# Superexchange as a rigorous lower bound: the π electrons of the cyclopropyl radical with its C1–C2 bond stretched to 2.30 Å

The cyclopropyl radical (C₃H₅, SMILES C1C[CH]1, with its heavy atoms numbered from the left), with its C1–C2 bond stretched from 1.52 to 2.30 Å. Bond lengths in Å: C2–C3, C1–C3 1.35. We keep 3 electrons in 3 atom-centred combinations of ROHF/cc-pVDZ orbitals of the doublet, and freeze the other 20. They are 1 = p(C1), 2 = p(C2), 3 = p(C3). Only the Coulomb integrals (pp|qq) are kept, and the mean field of the others is included in h.

H = Σ h_pq E_pq + ½ Σ (pq|rs) (E_pq E_rs − δ_qr E_ps), where E_pq = a†_p↑ a_q↑ + a†_p↓ a_q↓. It is defined by these rounded integrals, in units of 5 millihartree, with h_pq = h_qp and (pq|rs) = (qp|rs) = (rs|pq). Any others are zero.
h11 = −175, h22 = −175, h33 = −204, h12 = −4, h13 = −25, h23 = −25
(11|11) = 110, (11|22) = 43, (11|33) = 61, (22|22) = 110, (22|33) = 61, (33|33) = 110

Proved bounds are rounded outwards, and the gaps between them come from the printed numbers. Means, estimates and other approximate numbers below are rounded one at a time, so a list of them can miss its exact total in the last digit, and one that shows as zero may just be small. The bounds and gains that are used to compare choices come from unrounded coefficients, so a proof with rounded ones can differ from them. Choices that are combined are tuned again together, so their gains do not simply add.

The aim is to bound the lowest energy E of 3 electrons from below, starting from the limit of weak hopping. Write n_p = E_pp, T_pq = E_pq + E_qp and S_p for the spin in orbital p, with numbers in place of subscripts, as in T12.

## Charges, spins and hops

H = D − 4 T12 − 25 T13 − 25 T23,
where D depends only on the occupations. It is Σ h_pp n_p, plus (pp|pp) for each doubly occupied orbital, plus (pp|qq) n_p n_q for each p < q.

Writing the occupations of orbitals 1 to 3 in a row, D is lowest for 111, where it is −389. If the hops t T_pq between two singly occupied orbitals lead to occupations that are higher by Δ and Δ′, second-order perturbation theory lowers their singlet by J ≈ 2t²/Δ + 2t²/Δ′. That is Anderson's superexchange, which is an estimate and not a bound.

| hop | t | rise in D | estimated J |
| --- | --- | --- | --- |
| T12 | −4 | 67 (to 201), 67 (to 021) | 0.96 |
| T13 | −25 | 60 (to 210), 38 (to 012) | 53.73 |
| T23 | −25 | 60 (to 120), 38 (to 102) | 53.73 |

## A trial state

H is small enough to diagonalize numerically, so we use the ground state to choose the total spin and up to six ways to pair the spins. Start from a spin state Φ with the occupations 111, creating the electrons in the order of their orbitals. A bracket [pq] means that the spins of p and q are ↑↓ − ↓↑, and any other lone spin is up. Then mix in the hops, with amplitudes that are tuned between 0 and twice the estimate −t/Δ, and rounded:
Φ = 2[13] − [12]
X = 0.44 E13 + 0.52 E31 + 0.44 E23 + 0.52 E32
ψ = (1 + X + X²/2) Φ
Summing exactly over its determinants gives, for the main couplings and hops,
⟨S1·S3⟩ ≈ −0.32, ⟨S2·S3⟩ ≈ −0.32
⟨T13⟩ ≈ 1.26, ⟨T23⟩ ≈ 1.26
The hops contribute −62.569 to its energy and the rest of H −371.655, both rounded up, so E ≤ −434.22.

## Completing the square on each hop

When orbitals p and q hold two electrons, T_pq connects only their singlet |s⟩ to |20⟩ and |02⟩, each with the amplitude √2. For any α, α′ > 0 take the vectors x = α|20⟩ + √2 t|s⟩ and y = α′|02⟩ + √2 t|s⟩. The nonnegative operator xx†/α + yy†/α′ is then that part of t T_pq, plus α|20⟩⟨20| + α′|02⟩⟨02| + J|s⟩⟨s|. When they hold one or three electrons, T_pq has the eigenvalues ±1, so t T_pq + |t| ≥ 0. Altogether,
t T_pq ≥ −F(n_p, n_q) − J |s⟩⟨s|, with J = 2t²/α + 2t²/α′,
where F(2, 0) = α, F(0, 2) = α′, F = |t| when n_p + n_q is odd, and F = 0 otherwise. On singly occupied orbitals |s⟩⟨s| = ¼ − S_p·S_q.

A larger α gives a smaller J, but it is taken from the energy of the ionic occupations, which mustn't sink below the rest. So α can be about Δ, less |t| for each other hop that the transfer leaves with an odd number of electrons, plus the spin energy that the transfer destroys. Occupations with two transfers limit the sum of two α, and at a fixed sum, Σ t²/α is least with each α in proportion to |t|. These values were tuned numerically, and each J is rounded up. To allow for rounding, the tuning for a proof keeps 1.5 millihartree to spare on all the occupations but those of Φ.

| hop | Σ of the sizes of the other hops at its ends | α | α′ | J |
| --- | --- | --- | --- | --- |
| T12 | 50 | 5.6 | 5.6 | 11.43 |
| T13 | 29 | 83 | 61 | 35.56 |
| T23 | 29 | 83 | 61 | 35.56 |

Now H is at least D − Σ F plus spin terms. These are −J/4 for each hop whose orbitals are both singly occupied, and the Heisenberg model
11.43 S1·S2 + 35.56 S1·S3 + 35.56 S2·S3

## Bounding the spins

Each S_p·S_q lies between −¾ and ¼, which gives about −61.91. But a spin can't satisfy all its couplings at once, so split the model into clusters and bound each whole. Three spins with the couplings a, b and c have their lowest doublet at −(a + b + c)/4 − ½ √(a² + b² + c² − ab − bc − ca), because adding (a + b + c)/4 leaves an operator whose square is constant on doublets.

- 11.43 S1·S2 + 35.56 S1·S3 + 35.56 S2·S3 has a, b, c = 11.43, 35.56, 35.56, so the lowest doublet is near −32.70 and the state with all spins up near 20.64. It is at least −32.71.

With −J/4 for each hop between lone spins, summed and rounded down, the spin terms in 111 are at least −32.71 − 20.64 = −53.35.

## Checking the occupations

An empty or doubly occupied orbital has no spin, so it drops out of its clusters, and what is left of each is bounded in the same way, rounding down. What remains is a classical problem: to find the lowest total among the 7 ways to occupy the orbitals. The closest contenders are these.

| occupations | D − D(111) | Σ F | spin terms, at least | total |
| --- | --- | --- | --- | --- |
| 111 | 0 | 0 | −53.35 | −53.35 |
| 102 and one more with the same numbers | 38 | 90 | 0 | −52 |
| 210 and one more with the same numbers | 60 | 112 | 0 | −52 |
| 201 and one more with the same numbers | 67 | 55.6 | 0 | 11.4 |

Hence E ≥ −389 − 53.35 = −442.35.

The lower bound is at most 8.13 below the upper bound. Evaluating each nonnegative part in ψ shows where that slack lies.

| part | slack |
| --- | --- |
| the squares for T12 | 1.68 |
| the squares for T13 | 1.85 |
| the squares for T23 | 1.85 |
| the bounds on the spin terms | 0.01 |
| occupations whose total isn't the lowest | 2.74 |

## Result

So −442.35 ≤ E ≤ −434.22 is proved for this Hamiltonian. The window is 8.13 wide (about 41 millihartree). Diagonalizing in floating point gives E ≈ −434.35, which isn't part of the proof.

# The same method for one N–N σ bond and two unpaired electrons of the triplet [N]=N[CH]Cl with its N1–N2 bond stretched to 1.85 Å

The triplet CHClN₂ (SMILES [N]=N[CH]Cl, with its heavy atoms numbered from the left), with its N1–N2 bond stretched from 1.20 to 1.85 Å. It lies in the xy plane. We keep 4 electrons in 4 atom-centred combinations of ROHF/cc-pVDZ orbitals of the triplet, and freeze the other 34. They are 1 = p(N1→N2), 2 = sp(N2→N1), 3 = pz(N1), 4 = p(N1). Only the Coulomb integrals (pp|qq) and the larger exchange integrals (pq|pq) are kept, and the mean field of the others is included in h.

H = Σ h_pq E_pq + ½ Σ (pq|rs) (E_pq E_rs − δ_qr E_ps), where E_pq = a†_p↑ a_q↑ + a†_p↓ a_q↓. It is defined by these rounded integrals, in units of 10 millihartree, with h_pq = h_qp and (pq|rs) = (qp|rs) = (rs|pq). Any others are zero.
h11 = −216, h22 = −163, h33 = −208, h44 = −209, h12 = −19, h14 = −2, h24 = 1
(11|11) = 75, (11|22) = 37, (11|33) = 65, (11|44) = 65, (22|22) = 78, (22|33) = 31, (22|44) = 31, (33|33) = 71, (33|44) = 64, (44|44) = 71
(13|13) = 4, (14|14) = 4, (34|34) = 4

The aim is to bound the lowest energy E of 4 electrons from below, starting from the limit of weak hopping.

## Charges, spins and hops

An exchange integral K = (pq|pq) contributes −2K S_p·S_q − ½ K n_p n_q, and also moves a pair between the occupations (n_p, n_q) = (2, 0) and (0, 2) with the amplitude K. Adding K to the energy of each of those two makes that pair hopping a square. Dropping these squares leaves
H ≥ D − 19 T12 − 2 T14 + T24 − 8 S1·S3 − 8 S1·S4 − 8 S3·S4,
where D depends only on the occupations. It is Σ h_pp n_p, plus (pp|pp) for each doubly occupied orbital, plus ((pp|qq) − ½ K) n_p n_q for each p < q, less K where they hold (2, 0) or (0, 2).

Writing the occupations of orbitals 1 to 4 in a row, D is lowest for 1111, where it is −509.

| hop | t | rise in D | estimated J |
| --- | --- | --- | --- |
| T12 | −19 | 49 (to 2011), 30 (to 0211) | 38.80 |
| T14 | −2 | 8 (to 2110), 4 (to 0112) | 3.00 |
| T24 | 1 | 36 (to 1210), 51 (to 1012) | 0.09 |

## A trial state

H is small enough to diagonalize numerically, so we use the ground state to choose the total spin and up to six ways to pair the spins. Start from a spin state Φ with the occupations 1111, creating the electrons in the order of their orbitals. A bracket [pq] means that the spins of p and q are ↑↓ − ↓↑, and any other lone spin is up. Then mix in the hops, with amplitudes that are tuned between 0 and twice the estimate −t/Δ, and rounded:
Φ = 5[12] − [13] − [14]
X = 0.34 E12 + 0.46 E21 + 0.16 E14 + 0.04 E41 − 0.01 E42
ψ = (1 + X + X²/2) Φ
Summing exactly over its determinants gives, for the main couplings and hops,
⟨S1·S2⟩ ≈ −0.50, ⟨S1·S3⟩ ≈ 0.12, ⟨S1·S4⟩ ≈ 0.12, ⟨S3·S4⟩ ≈ 0.25
⟨T12⟩ ≈ 1.68
The hops contribute −32.05 to its energy and the rest of H −503.25, both rounded up, so E ≤ −535.30.

## Completing the square on each hop

These values were tuned numerically, and each J is rounded up.

| hop | Σ of the sizes of the other hops at its ends | α | α′ | J |
| --- | --- | --- | --- | --- |
| T12 | 3 | 71 | 52 | 24.06 |
| T14 | 20 | 7 | 5 | 2.75 |
| T24 | 21 | 7 | 5 | 0.69 |

Now H is at least D − Σ F plus spin terms. These are −J/4 for each hop whose orbitals are both singly occupied, and the Heisenberg model
24.06 S1·S2 − 8 S1·S3 − 5.25 S1·S4 + 0.69 S2·S4 − 8 S3·S4

## Bounding the spins

Each S_p·S_q lies between −¾ and ¼, which gives about −23.88. But a spin can't satisfy all its couplings at once, so split the model into clusters and bound each whole. The formula for three spins also gives the lowest singlet of four spins, with a, b, c = J12 + J34, J13 + J24, J14 + J23 in terms of their couplings. Every level of four spins that isn't a singlet appears among the four states with one spin down.

- 24.06 S1·S2 − 8 S1·S3 − 5.25 S1·S4 + 0.69 S2·S4 − 8 S3·S4 has a, b, c = 16.06, −7.31, −5.25, so the lowest singlet is near −12.08, the lowest state with one spin down near −20.91 and the state with all spins up near 0.88. It is at least −20.92.

With −J/4 for each hop between lone spins, summed and rounded down, the spin terms in 1111 are at least −20.92 − 6.88 = −27.8.

## Checking the occupations

What remains is a classical problem: to find the lowest total among the 19 ways to occupy the orbitals. The closest contenders are these.

| occupations | D − D(1111) | Σ F | spin terms, at least | total |
| --- | --- | --- | --- | --- |
| 1111 | 0 | 0 | −27.8 | −27.8 |
| 0211 | 30 | 55 | −2 | −27 |
| 0202 | 30 | 57 | 0 | −27 |
| 0220 | 32 | 59 | 0 | −27 |
| 2011 | 49 | 74 | −2 | −27 |
| 2002 | 49 | 76 | 0 | −27 |
| 2020 | 51 | 78 | 0 | −27 |

The other 12 have totals of at least −23.07. Hence E ≥ −509 − 27.8 = −536.8.

The lower bound is at most 1.50 below the upper bound.

| part | slack |
| --- | --- |
| the squares for T12 | 0.03 |
| the squares for the weaker hops | 1.00 |
| the squares for pair hopping | 0.01 |
| the bounds on the spin terms | 0.17 |
| occupations whose total isn't the lowest | 0.28 |
| rounding of the total and of the rows above | 0.01 |

## Letting α depend on the other orbitals

A transfer can cost much less once other electrons have moved, and a single α has to respect the cheapest case. The least rise in D for each of the main hops between lone spins, first from 1111 and then from any occupations with one electron at each of its ends, is: T12, 30 and 26; T14, 4 and −5; T24, 36 and 27.

The other orbitals' occupations commute with T_pq, so its squares may depend on them. When they differ from those in 1111, use other values β and β′ in place of α and α′. The singlet then costs 2t²/β + 2t²/β′, and any excess over J, rounded up, becomes F(1, 1).

With everything optimized again and nothing rounded, the bound would be about −536.56 without any β. From there, using β for one hop would gain (computed, not proved): T12, 0.27; T14, 0.15; T24, 0.16. Doing it for all of these would gain 0.31. A hop can help with others though not alone, so start from all of them, and leave out each in turn, smallest gain first, if nine tenths of that total remains. Do it for T12 and T24.

| hop | α | α′ | J | β, β′ and F(1, 1) |
| --- | --- | --- | --- | --- |
| T12 | 71 | 52 | 24.06 | 58, 46, 4.09 |
| T14 | 15 | 11 | 1.27 | none |
| T24 | 40 | 55 | 0.09 | 2, 2, 1.91 |

The clusters become
- 24.06 S1·S2 − 8 S1·S3 − 6.73 S1·S4 + 0.09 S2·S4 − 8 S3·S4 has a, b, c = 16.06, −7.91, −6.73, so the lowest singlet is near −12.06, the lowest state with one spin down near −21.00 and the state with all spins up near 0.36. It is at least −21.01.

With −J/4 for each hop between lone spins, summed and rounded down, the spin terms in 1111 are at least −21.01 − 6.36 = −27.37.

| occupations | D − D(1111) | Σ F | spin terms, at least | total |
| --- | --- | --- | --- | --- |
| 1111 | 0 | 0 | −27.37 | −27.37 |
| 1102 | 4 | 7.09 | −24.07 | −27.16 |
| 0112 | 4 | 31 | 0 | −27 |
| 1120 | 6 | 7.09 | −24.07 | −25.16 |
| 2110 | 8 | 35 | 0 | −27 |
| 0211 | 30 | 55 | −2 | −27 |
| 0202 | 30 | 57 | 0 | −27 |
| 1210 | 36 | 61 | −2 | −27 |
| 2011 | 49 | 74 | −2 | −27 |
| 1012 | 51 | 76 | −2 | −27 |

The other 9 have totals of at least −22. Hence E ≥ −509 − 27.37 = −536.37.

The lower bound is at most 1.07 below the upper bound.

| part | slack |
| --- | --- |
| the squares for T12 | 0.03 |
| the squares for the weaker hops | 0.78 |
| the squares for pair hopping | 0.01 |
| the bounds on the spin terms | 0.15 |
| occupations whose total isn't the lowest | 0.10 |

## Result

So −536.37 ≤ E ≤ −535.30 is proved for this Hamiltonian. The window is 1.07 wide (about 11 millihartree). Diagonalizing in floating point gives E ≈ −535.41, which isn't part of the proof.

# The same method for one N–N σ bond and two unpaired electrons of the triplet [N]=N[CH]Cl with its N1–N2 bond stretched to 2.15 Å

The triplet CHClN₂ (SMILES [N]=N[CH]Cl, with its heavy atoms numbered from the left), with its N1–N2 bond stretched from 1.20 to 2.15 Å. It lies in the xy plane. We keep 4 electrons in 4 atom-centred combinations of ROHF/cc-pVDZ orbitals of the triplet, and freeze the other 34. They are 1 = p(N1→N2), 2 = p(N2→N1), 3 = pz(N1), 4 = p(N1). Only the Coulomb integrals (pp|qq) and the larger exchange integrals (pq|pq) are kept, and the mean field of the others is included in h.

H = Σ h_pq E_pq + ½ Σ (pq|rs) (E_pq E_rs − δ_qr E_ps), where E_pq = a†_p↑ a_q↑ + a†_p↓ a_q↓. It is defined by these rounded integrals, in units of 10 millihartree, with h_pq = h_qp and (pq|rs) = (qp|rs) = (rs|pq). Any others are zero.
h11 = −203, h22 = −140, h33 = −204, h44 = −204, h12 = −11, h14 = −1
(11|11) = 70, (11|22) = 30, (11|33) = 63, (11|44) = 63, (22|22) = 71, (22|33) = 26, (22|44) = 26, (33|33) = 72, (33|44) = 65, (44|44) = 72
(13|13) = 4, (14|14) = 4, (34|34) = 4

The aim is to bound the lowest energy E of 4 electrons from below, starting from the limit of weak hopping.

## Charges, spins and hops

An exchange integral K = (pq|pq) contributes −2K S_p·S_q − ½ K n_p n_q, and also moves a pair between the occupations (n_p, n_q) = (2, 0) and (0, 2) with the amplitude K. Adding K to the energy of each of those two makes that pair hopping a square. Dropping these squares leaves
H ≥ D − 11 T12 − T14 − 8 S1·S3 − 8 S1·S4 − 8 S3·S4,
where D depends only on the occupations. It is Σ h_pp n_p, plus (pp|pp) for each doubly occupied orbital, plus ((pp|qq) − ½ K) n_p n_q for each p < q, less K where they hold (2, 0) or (0, 2).

Writing the occupations of orbitals 1 to 4 in a row, D is lowest for 1111, where it is −484.

| hop | t | rise in D | estimated J |
| --- | --- | --- | --- |
| T12 | −11 | 47 (to 2011), 34 (to 0211) | 12.27 |
| T14 | −1 | 8 (to 2110), 4 (to 0112) | 0.75 |

## A trial state

H is small enough to diagonalize numerically, so we use the ground state to choose the total spin and up to six ways to pair the spins. Start from a spin state Φ with the occupations 1111, creating the electrons in the order of their orbitals. A bracket [pq] means that the spins of p and q are ↑↓ − ↓↑, and any other lone spin is up. Then mix in the hops, with amplitudes that are tuned between 0 and twice the estimate −t/Δ, and rounded:
Φ = 5[12] − [13] − [14]
X = 0.21 E12 + 0.27 E21 + 0.05 E14 + 0.05 E41
ψ = (1 + X + X²/2) Φ
Summing exactly over its determinants gives, for the main couplings and hops,
⟨S1·S2⟩ ≈ −0.56, ⟨S1·S3⟩ ≈ 0.15, ⟨S1·S4⟩ ≈ 0.15, ⟨S3·S4⟩ ≈ 0.25
⟨T12⟩ ≈ 1.34
The hops contribute −14.736 to its energy and the rest of H −482.766, both rounded up, so E ≤ −497.50.

## Completing the square on each hop

These values were tuned numerically, and each J is rounded up.

| hop | Σ of the sizes of the other hops at its ends | α | α′ | J |
| --- | --- | --- | --- | --- |
| T12 | 1 | 57 | 44 | 9.75 |
| T14 | 11 | 4 | 4 | 1 |

Now H is at least D − Σ F plus spin terms. These are −J/4 for each hop whose orbitals are both singly occupied, and the Heisenberg model
9.75 S1·S2 − 8 S1·S3 − 7 S1·S4 − 8 S3·S4

## Bounding the spins

Each S_p·S_q lies between −¾ and ¼, which gives about −13.06. But a spin can't satisfy all its couplings at once, so split the model into clusters and bound each whole.

- 9.75 S1·S2 − 8 S1·S3 − 7 S1·S4 − 8 S3·S4 has a, b, c = 1.75, −8, −7, so the lowest singlet is near −1.33, the lowest state with one spin down near −11.15 and the state with all spins up near −3.31. It is at least −11.15.

With −J/4 for each hop between lone spins, summed and rounded down, the spin terms in 1111 are at least −11.15 − 2.69 = −13.84.

## Checking the occupations

What remains is a classical problem: to find the lowest total among the 19 ways to occupy the orbitals. The closest contenders are these.

| occupations | D − D(1111) | Σ F | spin terms, at least | total |
| --- | --- | --- | --- | --- |
| 1111 | 0 | 0 | −13.84 | −13.84 |
| 0112 | 4 | 15 | 0 | −11 |
| 0211 | 34 | 45 | −2 | −13 |
| 0202 | 35 | 48 | 0 | −13 |
| 2011 | 47 | 58 | −2 | −13 |
| 2020 | 48 | 61 | 0 | −13 |

The other 13 have totals of at least −9. Hence E ≥ −484 − 13.84 = −497.84.

The lower bound is at most 0.34 below the upper bound.

| part | slack |
| --- | --- |
| the squares for T12 | 0.01 |
| the squares for T14 | 0.18 |
| the squares for pair hopping | 0.00 |
| the bounds on the spin terms | 0.02 |
| occupations whose total isn't the lowest | 0.13 |

## Letting α depend on the other orbitals

The least rise in D for each of the main hops between lone spins, first from 1111 and then from any occupations with one electron at each of its ends, is: T12, 34 and 30; T14, 4 and −6.

The other orbitals' occupations commute with T_pq, so its squares may depend on them. When they differ from those in 1111, use other values β and β′ in place of α and α′.

With everything optimized again and nothing rounded, the bound would be about −497.71 without any β. From there, using β for one hop would gain (computed, not proved): T12, 0.03; T14, 0.03. Doing it for all of these would gain 0.03. That is too little of the gap of 0.34 to be worth a second proof.

## Result

So −497.84 ≤ E ≤ −497.50 is proved for this Hamiltonian. The window is 0.34 wide (about 3.4 millihartree). Diagonalizing in floating point gives E ≈ −497.53, which isn't part of the proof.

# The same method for the out-of-plane π electrons of formyl cyanide with its C3–N bond stretched to 1.30 Å

Formyl cyanide (C₂HNO, SMILES O=CC#N, with its heavy atoms numbered from the left), with its C3–N bond stretched from 1.14 to 1.30 Å. Bond lengths in Å: O–C2 1.20. We keep 4 electrons in 4 atom-centred combinations of RHF/6-31G* orbitals, and freeze the other 24. They are 1 = p(O), 2 = p(C2), 3 = p(C3), 4 = p(N). Only the Coulomb integrals (pp|qq) are kept, and the mean field of the others is included in h.

H = Σ h_pq E_pq + ½ Σ (pq|rs) (E_pq E_rs − δ_qr E_ps), where E_pq = a†_p↑ a_q↑ + a†_p↓ a_q↓. It is defined by these rounded integrals, in units of 5 millihartree, with h_pq = h_qp and (pq|rs) = (qp|rs) = (rs|pq). Any others are zero.
h11 = −298, h22 = −268, h33 = −259, h44 = −236, h12 = −35, h13 = 4, h14 = −1, h23 = −26, h24 = 5, h34 = −31
(11|11) = 165, (11|22) = 77, (11|33) = 43, (11|44) = 29, (22|22) = 130, (22|33) = 63, (22|44) = 37, (33|33) = 126, (33|44) = 71, (44|44) = 147

The aim is to bound the lowest energy E of 4 electrons from below, starting from the limit of weak hopping.

## Charges, spins and hops

H = D − 35 T12 + 4 T13 − T14 − 26 T23 + 5 T24 − 31 T34,
where D depends only on the occupations. It is Σ h_pp n_p, plus (pp|pp) for each doubly occupied orbital, plus (pp|qq) n_p n_q for each p < q.

Writing the occupations of orbitals 1 to 4 in a row, D is lowest for 1111, where it is −741.

| hop | t | rise in D | estimated J |
| --- | --- | --- | --- |
| T12 | −35 | 30 (to 2011), 111 (to 0211) | 103.74 |
| T13 | 4 | 55 (to 2101), 150 (to 0121) | 0.80 |
| T14 | −1 | 86 (to 2110), 168 (to 0112) | 0.04 |
| T23 | −26 | 58 (to 1201), 72 (to 1021) | 42.09 |
| T24 | 5 | 101 (to 1210), 102 (to 1012) | 0.99 |
| T34 | −31 | 72 (to 1120), 59 (to 1102) | 59.27 |

## A trial state

H is small enough to diagonalize numerically, so we use the ground state to choose the total spin and up to six ways to pair the spins. Start from a spin state Φ with the occupations 1111, creating the electrons in the order of their orbitals. A bracket [pq] means that the spins of p and q are ↑↓ − ↓↑. Then mix in the hops, with amplitudes that are tuned between 0 and twice the estimate −t/Δ, and rounded:
Φ = 10[12][34] − [13][24]
X = 0.57 E12 + 0.25 E21 − 0.15 E13 + 0.26 E23 + 0.19 E32 − 0.1 E42 + 0.35 E34 + 0.34 E43
ψ = (1 + X + X²/2) Φ
Summing exactly over its determinants gives, for the main couplings and hops,
⟨S1·S2⟩ ≈ −0.51, ⟨S2·S3⟩ ≈ −0.05, ⟨S3·S4⟩ ≈ −0.56
⟨T12⟩ ≈ 1.60, ⟨T23⟩ ≈ 0.44, ⟨T34⟩ ≈ 1.54
The hops contribute −114.84 to its energy and the rest of H −713.37, both rounded up, so E ≤ −828.21.

## Completing the square on each hop

These values were tuned numerically, and each J is rounded up.

| hop | Σ of the sizes of the other hops at its ends | α | α′ | J |
| --- | --- | --- | --- | --- |
| T12 | 36 | 68 | 124 | 55.79 |
| T13 | 93 | 28 | 43 | 1.89 |
| T14 | 75 | 1.8 | 2.4 | 1.95 |
| T23 | 75 | 63 | 48 | 49.63 |
| T24 | 93 | 54 | 36 | 2.32 |
| T34 | 36 | 89 | 85 | 44.21 |

Now H is at least D − Σ F plus spin terms. These are −J/4 for each hop whose orbitals are both singly occupied, and the Heisenberg model
55.79 S1·S2 + 1.89 S1·S3 + 1.95 S1·S4 + 49.63 S2·S3 + 2.32 S2·S4 + 44.21 S3·S4

## Bounding the spins

Each S_p·S_q lies between −¾ and ¼, which gives about −116.84. But a spin can't satisfy all its couplings at once, so split the model into clusters and bound each whole.

- 55.79 S1·S2 + 1.89 S1·S3 + 1.95 S1·S4 + 49.63 S2·S3 + 2.32 S2·S4 + 44.21 S3·S4 has a, b, c = 100, 4.21, 51.58, so the lowest singlet is near −80.43, the lowest state with one spin down near −47.55 and the state with all spins up near 38.95. It is at least −80.43.

With −J/4 for each hop between lone spins, summed and rounded down, the spin terms in 1111 are at least −80.43 − 38.95 = −119.38.

## Checking the occupations

What remains is a classical problem: to find the lowest total among the 19 ways to occupy the orbitals. The closest contenders are these.

| occupations | D − D(1111) | Σ F | spin terms, at least | total |
| --- | --- | --- | --- | --- |
| 1111 | 0 | 0 | −119.38 | −119.38 |
| 2011 | 30 | 104 | −44.22 | −118.22 |
| 1102 | 59 | 121 | −55.8 | −117.8 |
| 2020 | 90 | 206.8 | 0 | −116.8 |
| 2002 | 101 | 217 | 0 | −116 |
| 0202 | 158 | 274.4 | 0 | −116.4 |
| 0220 | 195 | 310 | 0 | −115 |

The other 12 have totals of at least −108.8. Hence E ≥ −741 − 119.38 = −860.38.

The lower bound is at most 32.17 below the upper bound.

| part | slack |
| --- | --- |
| the squares for T12 | 4.12 |
| the squares for T23 | 9.85 |
| the squares for T34 | 4.15 |
| the squares for the weaker hops | 8.18 |
| the bounds on the spin terms | 1.34 |
| occupations whose total isn't the lowest | 4.53 |

## Letting α depend on the other orbitals

The least rise in D for each of the main hops between lone spins, first from 1111 and then from any occupations with one electron at each of its ends, is: T12, 30 and 18; T13, 55 and −1; T14, 86 and 18; T23, 58 and −10; T24, 101 and 45; T34, 59 and 47.

The other orbitals' occupations commute with T_pq, so its squares may depend on them. When they differ from those in 1111, use other values β and β′ in place of α and α′.

With everything optimized again and nothing rounded, the bound would be about −859.40 without any β. From there, using β for one hop would gain (computed, not proved): T12, 2.04; T13, 0.08; T14, 0.95; T23, 5.92; T24, 0.09; T34, 1.26. Doing it for all of these would gain 6.02. A hop can help with others though not alone, so start from all of them, and leave out each in turn, smallest gain first, if nine tenths of that total remains. Do it for T23.

| hop | α | α′ | J | β, β′ and F(1, 1) |
| --- | --- | --- | --- | --- |
| T12 | 60 | 141 | 58.21 | none |
| T13 | 33 | 33 | 1.94 | none |
| T14 | 23 | 25 | 0.17 | none |
| T23 | 95 | 109 | 26.64 | 25, 28, 75.73 |
| T24 | 41 | 41 | 2.44 | none |
| T34 | 90 | 77 | 46.32 | none |

The clusters become
- 58.21 S1·S2 + 1.94 S1·S3 + 0.17 S1·S4 + 26.64 S2·S3 + 2.44 S2·S4 + 46.32 S3·S4 has a, b, c = 104.53, 4.38, 26.81, so the lowest singlet is near −79.45, the lowest state with one spin down near −37.08 and the state with all spins up near 33.93. It is at least −79.45.

With −J/4 for each hop between lone spins, summed and rounded down, the spin terms in 1111 are at least −79.45 − 33.93 = −113.38.

| occupations | D − D(1111) | Σ F | spin terms, at least | total |
| --- | --- | --- | --- | --- |
| 1111 | 0 | 0 | −113.38 | −113.38 |
| 2011 | 30 | 96 | −46.32 | −112.32 |
| 1201 | 58 | 170 | −0.18 | −112.18 |
| 1102 | 59 | 113 | −58.22 | −112.22 |
| 1120 | 72 | 126 | −58.22 | −112.22 |
| 1021 | 72 | 184 | −0.18 | −112.18 |
| 2110 | 86 | 173.73 | −26.64 | −114.37 |
| 2020 | 90 | 201 | 0 | −111 |
| 2002 | 101 | 211 | 0 | −110 |
| 0211 | 111 | 177 | −46.32 | −112.32 |

The other 9 have totals of at least −110. Hence E ≥ −741 − 114.37 = −855.37.

The lower bound is at most 27.16 below the upper bound.

| part | slack |
| --- | --- |
| the squares for T12 | 4.73 |
| the squares for T23 | 5.50 |
| the squares for T34 | 5.08 |
| the squares for the weaker hops | 9.01 |
| the bounds on the spin terms | 0.02 |
| occupations whose total isn't the lowest | 2.82 |

## Result

So −855.37 ≤ E ≤ −828.21 is proved for this Hamiltonian. The window is 27.16 wide (about 136 millihartree). Diagonalizing in floating point gives E ≈ −831.85, which isn't part of the proof.